N-representability conditions along a potential curve: starting from 6 electrons in 5 orbitals of the molecule C1CN2NC12

We compare three geometries.
A. The molecule C₃H₆N₂ (SMILES C1CN2NC12, with its heavy atoms numbered from the left). Bond lengths in Å: C2–N3 1.49; C2–H8 1.09.
B. The molecule C₃H₆N₂, with its C2–N3 bond stretched from 1.49 to 1.90 Å. Bond lengths in Å: C2–H8 1.08.
C. The molecule C₃H₆N₂, with its C2–N3 bond stretched from 1.49 to 2.30 Å. Bond lengths in Å: C2–H8 1.07.

We keep 6 electrons in 5 atom-centred combinations of RHF/6-31G orbitals, and freeze the other 32. They are 1 = sp(C2→H8), 2 = s(H8), 3 = sp(C2→N3), 4 = sp(N3→C2), 5 = sp(N3). At C, 3 = p(C2→N3) and 4 = p(N3→C2).

H = Σ h_pq E_pq + ½ Σ (pq|rs)(E_pq E_rs − δ_qr E_ps), where E_pq = a_p†a_q + b_p†b_q, and a and b annihilate up and down electrons. Our bounds are for this finite model, defined by these rounded integrals, with h_pq = h_qp, (pq|rs) = (qp|rs) = (rs|pq) and all others zero. Repulsion integrals under 6 were replaced by their mean field. All energies are in millihartree. H leaves out the nuclear repulsion and the frozen electrons' energy, which change with the geometry, so only the gaps can be compared between geometries. Each integral is given at A/B/C.
h11 = −2479/−2276/−2121, h22 = −1901/−1828/−1755, h33 = −2587/−2268/−2015, h44 = −3067/−2721/−2486, h55 = −2826/−2756/−2690, h12 = −417/−440/−447, h13 = −172/−148/−92, h14 = −7/−7/−17, h15 = 22/9/3, h23 = −61/−43/−34, h24 = −29/−12/−4, h25 = −6/−4/−3, h34 = −438/−170/−61, h35 = −43/−49/−27, h45 = −207/−207/−159
(11|11) = 807/811/814, (11|22) = 495/501/503, (11|33) = 647/617/593, (11|44) = 372/298/246, (11|55) = 273/232/202, (22|22) = 817/826/829, (22|33) = 377/376/371, (22|44) = 261/230/205, (22|55) = 211/190/174, (33|33) = 758/655/584, (33|44) = 495/368/287, (33|55) = 341/277/232, (44|44) = 928/791/707, (44|55) = 641/631/623, (55|55) = 781/776/766
(12|12) = 14/14/14, (13|13) = 68/68/66, (23|23) = 6/0/0, (34|34) = 14/10/7, (35|35) = 8/0/0, (45|45) = 54/77/91
(11|13) = 21/11/0, (11|14) = 12/0/0, (11|34) = 0/−13/−16, (11|35) = −36/−20/−11, (11|45) = 22/27/24, (22|12) = 26/25/25, (22|13) = 18/10/6, (22|14) = 8/0/0, (22|23) = −19/−13/−6, (22|25) = −9/−8/−6, (22|35) = −15/−9/0, (22|45) = 13/18/18, (33|12) = −20/−13/−9, (33|13) = 30/29/17, (33|23) = 17/11/6, (33|34) = 20/0/−7, (33|35) = −41/−18/−9, (33|45) = 29/37/30, (44|12) = −7/0/0, (44|13) = 30/31/25, (44|14) = −21/−8/0, (44|23) = 14/10/8, (44|34) = 12/0/−6, (44|35) = 0/7/0, (44|45) = 48/57/44, (55|13) = 16/18/17, (55|14) = −17/−9/0, (55|23) = 10/8/6, (55|34) = −14/−16/−14, (55|35) = 31/16/7, (55|45) = 0/−17/−18
(13|15) = −6/0/0, (13|34) = 8/7/0, (34|45) = 6/8/6, (35|45) = −8/−7/0

We want one set of conditions that bounds the energy E of the lowest singlet well at all three geometries. Which are needed where? The variational 2-RDM (two-electron reduced density matrix) lower bound, or bootstrap, is a semidefinite program. Its unknowns are the one- and two-body moments (expectation values), and it minimizes ⟨H⟩ under conditions that the true state meets. The moments that it finds, the minimizer, need not be those of any state. They can be taken real, and averaged over spin rotations. We start with the sum rules ⟨N⟩ = 6, ⟨E_pq N⟩ = 6⟨E_pq⟩ and ⟨S²⟩ = 0, and with ⟨O†O⟩ ≥ 0 for every O that removes two electrons (the P condition), adds two (Q) or moves one (G). At each step we try further conditions, going on to larger ones, up to a limit, if none gains much. We shortlist them by their results, and from that list keep the cheapest that lowers the largest gap at least half as much as the best.

For orbital 1, say, α1 = a1†a1, β1 = b1†b1, α1′ = 1 − α1, n1 = E11, m1 = 2 − n1, q1 = n1 − 1, S1 is its spin, and s1 projects on single occupation. Numbers are computed in floating point unless they are called proved. Proved bounds are rounded outwards. Unproved energies and gains can be off by 1 in their last digit, as we round them so that they add up. Working uses the printed numbers, an expectation value given without working uses the unrounded moments, and a 0 may be a small number rounded.

The upper bounds come from trial states. Their main configurations are given as the number of electrons in each orbital, with their weights rounded down.
At A, the lowest singlet eigenvector is at −10870.100, with 11112 33.7%, 11022 16.1%, 20112 15.5%, 02112 8.6%, 20022 8.4%, 11202 7.8%.
At B, the lowest singlet eigenvector is at −9909.385, with 11112 38.1%, 20112 17.7%, 11022 14.4%, 02112 9.8%, 20022 8.1%, 11202 4.7%.
At C, the lowest singlet eigenvector is at −9307.759, with 11112 42.6%, 20112 19.4%, 11022 12.4%, 02112 11.2%, 20022 7.3%, 02022 2.5%.

Step 1. P, Q and G leave gaps of 1.066, 1.674 and 2.102.

We look at A. We show a few of the moments, rounded, in units of 10⁻⁴. We mostly pick ones that differ a lot from the trial state's, or that a test below depends on.
moment | meaning | trial state | minimizer
S1·S2 | spin correlation of sp(C2→H8) and s(H8) | −4337 | −4360
S1·S3 | spin correlation of sp(C2→H8) and sp(C2→N3) | 99 | 140
S1·S4 | spin correlation of sp(C2→H8) and sp(N3→C2) | −103 | −140
S2·S3 | spin correlation of s(H8) and sp(C2→N3) | −104 | −141
S2·S4 | spin correlation of s(H8) and sp(N3→C2) | 96 | 138
E31² | a pair from sp(C2→H8) to sp(C2→N3) | −72 | −113
E13E43 | electrons from sp(C2→N3) to sp(C2→H8) and from sp(C2→N3) to sp(N3→C2) | 117 | 82
Against the trial state, the minimizer changes the terms of H that move no electrons by −1.96. Among the others, it saves most on moving a pair from sp(C2→H8) to sp(C2→N3) (−0.28).

To find the numbered tests, we scan thousands of simple inequalities at the minimizer, and pick a few that it breaks, favouring short ones with a large estimated gain.

Erdahl's T2 condition is ⟨O†O + OO†⟩ ≥ 0 for any sum O of products of a creator followed by two annihilators. The three-body terms cancel.
(1) This tests the amplitude for moving an electron from sp(N3) to sp(C2→H8) with the T2 operators u = b1†a1a2, v = b1†a2a5 and w = b3†a2a3, writing (u,v) for ⟨u†v + vu†⟩.
(u,u) = ⟨α1β1′α2 + α1′β1α2′⟩ = ⟨½ s1 + ⅔ S1·S2⟩ = ½(5820) + ⅔(−4360) ≈ 3.3
(v,v) = ⟨β1′α2α5 + β1α2′α5′⟩ = ⟨¼ − ¼ q1 + ¼ q2 − ¼ q1q2 + ¼ q1m5 − ¼ q2m5 + ⅓ S1·S2 + ⅓ S1·S5 + ⅓ S2·S5⟩ = 2500 − ¼(1272) + ¼(−1257) − ¼(−4169) + ¼(6) − ¼(8) + ⅓(−4360) + ⅓(−5) + ⅓(−5) ≈ 1453
(w,w) = ⟨α2α3β3′ + α2′α3′β3⟩ = ⟨½ s3 + ⅔ S2·S3⟩ = ½(5829) + ⅔(−141) = 2820.5
(u,v) = ⟨a1†a5β1 − a1†a5α2⟩ = ⟨−⅙ E15 + ½ E15n1 − ⅙ E15q2 + ⅙ E25E12⟩ = −⅙(−325) + ½(−197) − ⅙(−127) + ⅙(520) = 63.5
(u,w) = ⟨a1†b3†b1a3⟩ = ⟨−⅔ S1·S3⟩ = −⅔(140) ≈ −93
(v,w) = ⟨−a3†b1†b3a5⟩ = ⟨−⅙ E15 − ⅙ E15q3 − ⅓ E35E13⟩ = −⅙(−325) − ⅙(80) − ⅓(124) = −0.5
For O = 20u − v + w, (O,O) = 400(3.3) + 1453 + 2820.5 − 40(63.5) + 40(−93) − 2(−0.5) = −665.5, which is impossible. The trial state gives 1589.

We look at B.
moment | meaning | trial state | minimizer
S1·S2 | spin correlation of sp(C2→H8) and s(H8) | −4304 | −4344
S1·S3 | spin correlation of sp(C2→H8) and sp(C2→N3) | 168 | 235
S2·S4 | spin correlation of s(H8) and sp(N3→C2) | 161 | 225
E45 | an electron from sp(N3) to sp(N3→C2) | 279 | 284
E31² | a pair from sp(C2→H8) to sp(C2→N3) | −75 | −117
Against the trial state, the minimizer changes the terms of H that move no electrons by −3.25. Among the others, it saves most on moving a pair from sp(C2→H8) to sp(C2→N3) (−0.28), then an electron from sp(N3) to sp(N3→C2) (−0.09).

(2) This tests the amplitude for moving an electron from s(H8) to sp(C2→N3) with the T2 operators u = b1†a1a2, v = b4†a3a4 and w = b3†a2a3.
(u,u) = ⟨α1β1′α2 + α1′β1α2′⟩ = ⟨½ s1 + ⅔ S1·S2⟩ = ½(5798) + ⅔(−4344) = 3
(v,v) = ⟨α3α4β4′ + α3′α4′β4⟩ = ⟨½ s4 + ⅔ S3·S4⟩ = ½(6615) + ⅔(−4946) ≈ 10.2
(w,w) = ⟨α2α3β3′ + α2′α3′β3⟩ = ⟨½ s3 + ⅔ S2·S3⟩ = ½(6618) + ⅔(−237) = 3151
(u,v) = 0
(u,w) = ⟨a1†b3†b1a3⟩ = ⟨−⅔ S1·S3⟩ = −⅔(235) ≈ −157
(v,w) = ⟨a4†b3†b4a2⟩ = ⟨⅙ E32 + ⅙ E32q4 + ⅓ E42E34⟩ = ⅙(−165) + ⅙(28) + ⅓(−296) = −121.5
For O = 16u + 8v + w, (O,O) = 256(3) + 64(10.2) + 3151 + 256(0) + 32(−157) + 16(−121.5) ≈ −2396, which is impossible. The trial state gives 1070.

We look at C.
moment | meaning | trial state | minimizer
S1·S2 | spin correlation of sp(C2→H8) and s(H8) | −4305 | −4362
S1·S3 | spin correlation of sp(C2→H8) and p(C2→N3) | 226 | 293
S2·S4 | spin correlation of s(H8) and p(N3→C2) | 223 | 286
E21² | a pair from sp(C2→H8) to s(H8) | 3988 | 3934
E31² | a pair from sp(C2→H8) to p(C2→N3) | −74 | −134
Against the trial state, the minimizer changes the terms of H that move no electrons by −3.61. Among the others, it saves most on moving a pair from sp(C2→H8) to p(C2→N3) (−0.39).

(3) This tests the spins and occupations of sp(C2→H8), s(H8) and p(C2→N3) with the T2 operators u = b1†a1a2 and v = b3†a2a3.
(u,u) = ⟨α1β1′α2 + α1′β1α2′⟩ = ⟨½ s1 + ⅔ S1·S2⟩ = ½(5820) + ⅔(−4362) = 2
(v,v) = ⟨α2α3β3′ + α2′α3′β3⟩ = ⟨½ s3 + ⅔ S2·S3⟩ = ½(7378) + ⅔(−294) = 3493
(u,v) = ⟨a1†b3†b1a3⟩ = ⟨−⅔ S1·S3⟩ = −⅔(293) ≈ −195
For O = 18u + v, (O,O) = 324(2) + 3493 + 36(−195) = −2879, which is impossible. The trial state gives 2241.

(4) This tests the amplitude for moving two electrons from sp(C2→H8) and p(C2→N3) to s(H8) and p(N3→C2) with the T2 operators u = E31a2, v = E32a1 and w = E41a1.
(u,u) = ⟨½ + ½ q1q2 − ½ q1q3 − ½ q2q3 − 2 S1·S3⟩ = 2331
(v,v) = ⟨½ + ½ q1q2 − ½ q1q3 − ½ q2q3 − 2 S2·S3⟩ = 3505
(w,w) = ⟨½ − ½ s1 − ½ q1q4⟩ = 1850
(u,v) = ⟨−¼ − ¼ q1q2 + ¼ q1q3 + ¼ q2q3 − S1·S2 + S1·S3 + S2·S3⟩ = 2902
(u,w) = ⟨−½ E21E43 − ½ E41E23⟩ = −1740
(v,w) = ⟨½ E41E23⟩ = −1975
For O = 8u − 6v + w, (O,O) = 64(2331) + 36(3505) + 1850 − 96(2902) + 16(−1740) − 12(−1975) = −5518, which is impossible. The trial state gives 1986.

T1 is like T2, but for products of three annihilators. Braces limit O to some orbitals. Three sets in braces give the orbitals for each of O's three factors. Doublet or quartet limits O to that spin. We can ask that a few orbitals have a positive reduced density matrix, with only the electron numbers and spins that the other orbitals can complete. Its higher moments are new unknowns, shared with any other condition on those orbitals.
A condition's cost is its number of Lagrange multipliers: one for an equation or inequality, and r(r + 1)/2 for each spin block with r rows, which makes 1000 for P, Q and G. Its gain is the rise in the bound when we add it and solve again.
To search for good orbitals for a type of condition, we estimate the gains of many choices at one geometry, solve with up to three of the most promising, and list the best at that geometry. Other candidates may just take the orbitals of a numbered test. In all we solve with 20 conditions, and list 11.
condition | cost | gain at A | gain at B | gain at C | largest gap
(3) with any coefficients | 3 | 0.000 | 0.087 | 0.279 | 1.823
(1) with any coefficients | 6 | 0.129 | 0.132 | 0.293 | 1.809
(2) with any coefficients | 6 | 0.009 | 0.275 | 0.367 | 1.735
quartet T1 on {1,2,3,4} | 10 | 0.000 | 0.000 | 0.000 | 2.102
density matrix of {1,2} | 15 | 0.000 | 0.000 | 0.000 | 2.102
T2 on {3,4}†{1}{1,2} | 24 | 0.035 | 0.089 | 0.569 | 1.585
T2 on {1,2} | 39 | 0.000 | 0.000 | 0.000 | 2.102
T2 on {3,4}†{1,2}{1,2} | 39 | 0.143 | 0.342 | 0.711 | 1.391
quartet T2 on {1,2,3} | 45 | 0.165 | 0.386 | 0.674 | 1.428
density matrix of {1,2,3} | 91 | 0.435 | 0.992 | 1.649 | 0.682
(1) for every choice of orbitals | 120 | 0.029 | 0.142 | 0.233 | 1.869
We keep T2 on {3,4}†{1,2}{1,2}, and the gaps become 0.923, 1.332 and 1.391.

Step 2. The largest gap is at C.
moment | meaning | trial state | minimizer
q1q3 | excess electrons in sp(C2→H8) times excess electrons in p(C2→N3) | −456 | −507
q1q4 | excess electrons in sp(C2→H8) times excess electrons in p(N3→C2) | 448 | 487
q2q4 | excess electrons in s(H8) times excess electrons in p(N3→C2) | −453 | −494
E31² | a pair from sp(C2→H8) to p(C2→N3) | −74 | −176
E31E42 | electrons from sp(C2→H8) to p(C2→N3) and from s(H8) to p(N3→C2) | 92 | 226

(5) This tests the amplitude for moving two electrons from sp(C2→H8) and p(C2→N3) to s(H8) and p(N3→C2) with the T2 operators u = b4†a1a2, v = b1†a2a4 and w = b2†a2a3.
(u,u) = ⟨α1α2β4′ + α1′α2′β4⟩ = ⟨¼ + ¼ q1q2 − ¼ q1q4 − ¼ q2q4 + ⅓ S1·S2 + ⅓ S1·S4 + ⅓ S2·S4⟩ = 4
(v,v) = ⟨β1′α2α4 + β1α2′α4′⟩ = ⟨¼ − ¼ q1q2 − ¼ q1q4 + ¼ q2q4 + ⅓ S1·S2 + ⅓ S1·S4 + ⅓ S2·S4⟩ = 1864
(w,w) = ⟨α2β2′α3 + α2′β2α3′⟩ = ⟨½ s2 + ⅔ S2·S3⟩ = 2725
(u,v) = ⟨a4†b4†b1a1⟩ = ⟨½ E41²⟩ = −34
(u,w) = ⟨a3†b4†b2a1⟩ = ⟨⅓ E31E42 + ⅙ E41E32⟩ = 115
(v,w) = ⟨−a4†b2†b1a3⟩ = ⟨−⅓ E21E43 − ⅙ E41E23⟩ = −1823
For O = 12u − v − w, (O,O) = 144(4) + 1864 + 2725 − 24(−34) − 24(115) + 2(−1823) = −425, which is impossible. The trial state gives 554.

We solve with 20 conditions, and list 10.
condition | cost | gain at A | gain at B | gain at C | largest gap
quartet T1 on {1,2,3,4} | 10 | 0.000 | 0.000 | 0.000 | 1.391
T2 on {1,2} | 39 | 0.000 | 0.000 | 0.000 | 1.391
quartet T2 on {1,2,4} | 45 | 0.048 | 0.169 | 0.209 | 1.182
density matrix of {1,3,4} | 91 | 0.446 | 0.571 | 0.493 | 0.898
density matrix of {1,2,4} | 91 | 0.307 | 0.694 | 0.859 | 0.638
(5) for every choice of orbitals | 120 | 0.001 | 0.018 | 0.043 | 1.348
T1 on {2,3}{1,2,4}{1,3,4} | 181 | 0.473 | 0.723 | 0.982 | 0.609
T1 on {1,2,3,4} | 220 | 0.510 | 0.775 | 1.058 | 0.557
density matrices of {1,2,3}, {1,2,4} and {1,3,4} | 273 | 0.743 | 1.108 | 1.195 | 0.224
T2 on {2,3,4}†{1,2}{2,4} | 276 | 0.176 | 0.560 | 0.746 | 0.772
We keep the density matrix of {1,2,4}, and the gaps become 0.616, 0.638 and 0.532.

Step 3. The largest gap is at B.
moment | meaning | trial state | minimizer
m5 | holes in sp(N3) | 42 | 49
S1·S3 | spin correlation of sp(C2→H8) and sp(C2→N3) | 168 | 178
S1·S5 | spin correlation of sp(C2→H8) and sp(N3) | −2 | −8
E31 | an electron from sp(C2→H8) to sp(C2→N3) | 267 | 281
E45 | an electron from sp(N3) to sp(N3→C2) | 279 | 296

We solve with 10 conditions, and list 5.
condition | cost | gain at A | gain at B | gain at C | largest gap
T2 on {1,2} | 39 | 0.000 | 0.000 | 0.000 | 0.638
quartet T1 | 55 | 0.000 | 0.000 | 0.000 | 0.638
T2 on {1,2,3,4}†{2}{1,2} | 88 | 0.015 | 0.002 | 0.000 | 0.636
density matrices of {1,2,3}, {1,3,4} and {2,3,4} | 273 | 0.442 | 0.417 | 0.344 | 0.221
quartet T2 on {1,2,3,4} | 300 | 0.311 | 0.262 | 0.179 | 0.376
We keep the density matrices of {1,2,3}, {1,3,4} and {2,3,4}, and the gaps become 0.174, 0.221 and 0.188.

T2′ extends T2 by letting each of its two squares add its own single annihilators, on any of the same orbitals, to O.
The non-parallelity error, the largest gap less the smallest, has gone from 1.036 to 0.047. For comparison, P, Q and G would leave 0.070, 0.146 and 0.140 with all of T1 at a cost of 875, or 0.001, 0.003 and 0.004 with all of T2′ at a cost of 10455.

For the conditions that we kept, the Lagrange multipliers write H as a constant plus terms with nonnegative expectation values (a sum-of-squares certificate, too long to print). Rounding them and the trial states, checking in exact arithmetic and rounding the result outwards proves −10870.275 ≤ E(A) ≤ −10870.100, −9909.607 ≤ E(B) ≤ −9909.385 and −9307.948 ≤ E(C) ≤ −9307.759.
Evaluating the certificate in the trial state shows where the remaining gap at B is, rounded so as to add up: 0.036 in P, 0.014 in Q, 0.097 in G, 0.014 in the density matrix of {1,2,4} and 0.060 in the density matrices of {1,2,3}, {1,3,4} and {2,3,4}. The other condition has under 0.001.